Quantum Max Cut on a graph with 7 vertices and 13 edges

On 7 qubits, hᵢⱼ = (1 − SWAPᵢⱼ)/2 projects on a singlet. Bound the top eigenvalue λ of Σ hᵢⱼ over the 13 edges 1–2, 1–6, 1–7, 2–3, 2–4, 3–4, 3–5, 3–7, 4–5, 4–6, 5–6, 5–7, 6–7.

Bounds are rounded outwards (lower ones down, upper ones up). Percentages come from the printed bounds, and the share of λ that the matching achieves is rounded down.

Any state's score bounds λ from below. A maximum cut, {1,4,5,7} | {2,3,6}, misses 1–7, 2–3, 4–5, 5–7, and scores 9/2 as a product state. Singlets on the matching 1–7, 2–4, 3–5 leave 1/4 on the other edges, and score 3 + 10/4 = 5.5.

From above, a star of d edges has Σh ≤ (d+1)/2, so the positive parts of 2⟨h⟩ − 1 form a fractional matching. Its dual, yᵢ + yⱼ ≥ 1 with y = 1/2 on every vertex, gives λ ≤ (13 + 3.5)/2 = 8.25.

Squares of Hermitian operators are nonnegative, and expand by h² = h and {hᵢⱼ, hᵢₖ} = (hᵢⱼ + hᵢₖ − hⱼₖ)/2. Images are under the 4 symmetries generated by (3 4)(6 7) and (1 2)(3 6)(4 7).
  (8 − 6h₁₂ − 3(h₁₆ + h₁₇))² = 64 − 42h₁₂ − 25.5(h₁₆ + h₁₇) − 9(h₂₆ + h₂₇) − 4.5h₆₇, weight 3, 2 images
  (4 − h₁₆ − 2(h₄₆ + h₅₆ + h₆₇))² = 16 − 4h₁₆ − 7(h₄₆ + h₅₆ + h₆₇) − (h₁₄ + h₁₅ + h₁₇) − 2(h₄₅ + h₄₇ + h₅₇), weight 5, 4 images
  (3 − 2(h₁₆ + h₁₇ + h₆₇))² = 9 − 6(h₁₆ + h₁₇ + h₆₇), weight 25, 2 images
  (3 − 2(h₃₄ + h₃₅ + h₄₅))² = 9 − 6(h₃₄ + h₃₅ + h₄₅), weight 3, 2 images
  (3 − 2(h₃₅ + h₃₇ + h₅₇))² = 9 − 6(h₃₅ + h₃₇ + h₅₇), weight 30, 2 images
The weighted sum is ≥ 0, with constant 2×3×64 + 4×5×16 + 2×25×9 + 2×3×9 + 2×30×9 = 1748. Dropping non-edges, each coefficient of −h should reach 252:
  1–2: 2×3×42 = 252
  1–6, 1–7, 2–3, 2–4: 3×25.5 + 5×4 + 5×1 + 25×6 = 251.5, short by 0.5 each
  3–4, 6–7: 3×4.5 + 2×5×7 + 25×6 + 3×6 = 251.5, short by 0.5 each
  3–5, 4–5, 5–6, 5–7: 2×5×2 + 5×7 + 3×6 + 30×6 = 253
  3–7, 4–6: 2×5×7 + 30×6 = 250, short by 2 each
Since h ≤ 1, λ ≤ (1748 + 7)/252 < 6.9643.

Diagonalization certifies 6.33742 ≤ λ ≤ 6.33743. Measured from the lower end, the stars are 30% off and these squares 9.9%. At level k of a hierarchy, a semidefinite program finds the best sum of squares of degree-k polynomials in Paulis or swaps:
  Pauli level 1 (8 moments): λ ≤ 8.2001, 29% off
  swap level 1 (41 moments): λ ≤ 6.5999, 4.1% off
  Pauli level 2 (41 moments): λ ≤ 6.5458, 3.3% off
  swap level 2 (73 moments, 0.3 s): λ ≤ 6.33743, <0.001% off

Uncertified ⟨h⟩ at swap level 1 (in brackets, the top eigenstate), for one edge of each symmetry class: 0.77 (0.81) on 1–2, 0.50 (0.48) on 1–6, 0.44 (0.42) on 3–4, 0.43 (0.27) on 3–5, 0.61 (0.84) on 3–7. The relaxation puts 7.833 on the 21 pairs within {1…7}, where a total spin ≥ 1/2 allows (7 − 1)(7 + 3)/8 = 7.5. That constraint alone gives 6.4143, closing 71% of the gap.

Total spin 7/2 scores 0. For each lower total spin S, the top eigenvalue, and its bound from swap level 1 with ⟨hS²⟩ = S(S+1)⟨h⟩ imposed:
  S = 5/2, irrep [6,1], dimension 7 − 1 = 6: 3; bound 3.004
  S = 3/2, irrep [5,2], dimension 21 − 7 = 14: 5.164; bound 5.222
  S = 1/2, irrep [4,3], dimension 35 − 21 = 14: x/2 ≈ 6.337, where x³ − 28x² + 246x − 656 = 0; bound 6.400
Only S = 1/2 has a bound reaching λ.

By the printed squares alone, the matching achieves 5.5/6.9643 ≥ 78.9% of λ.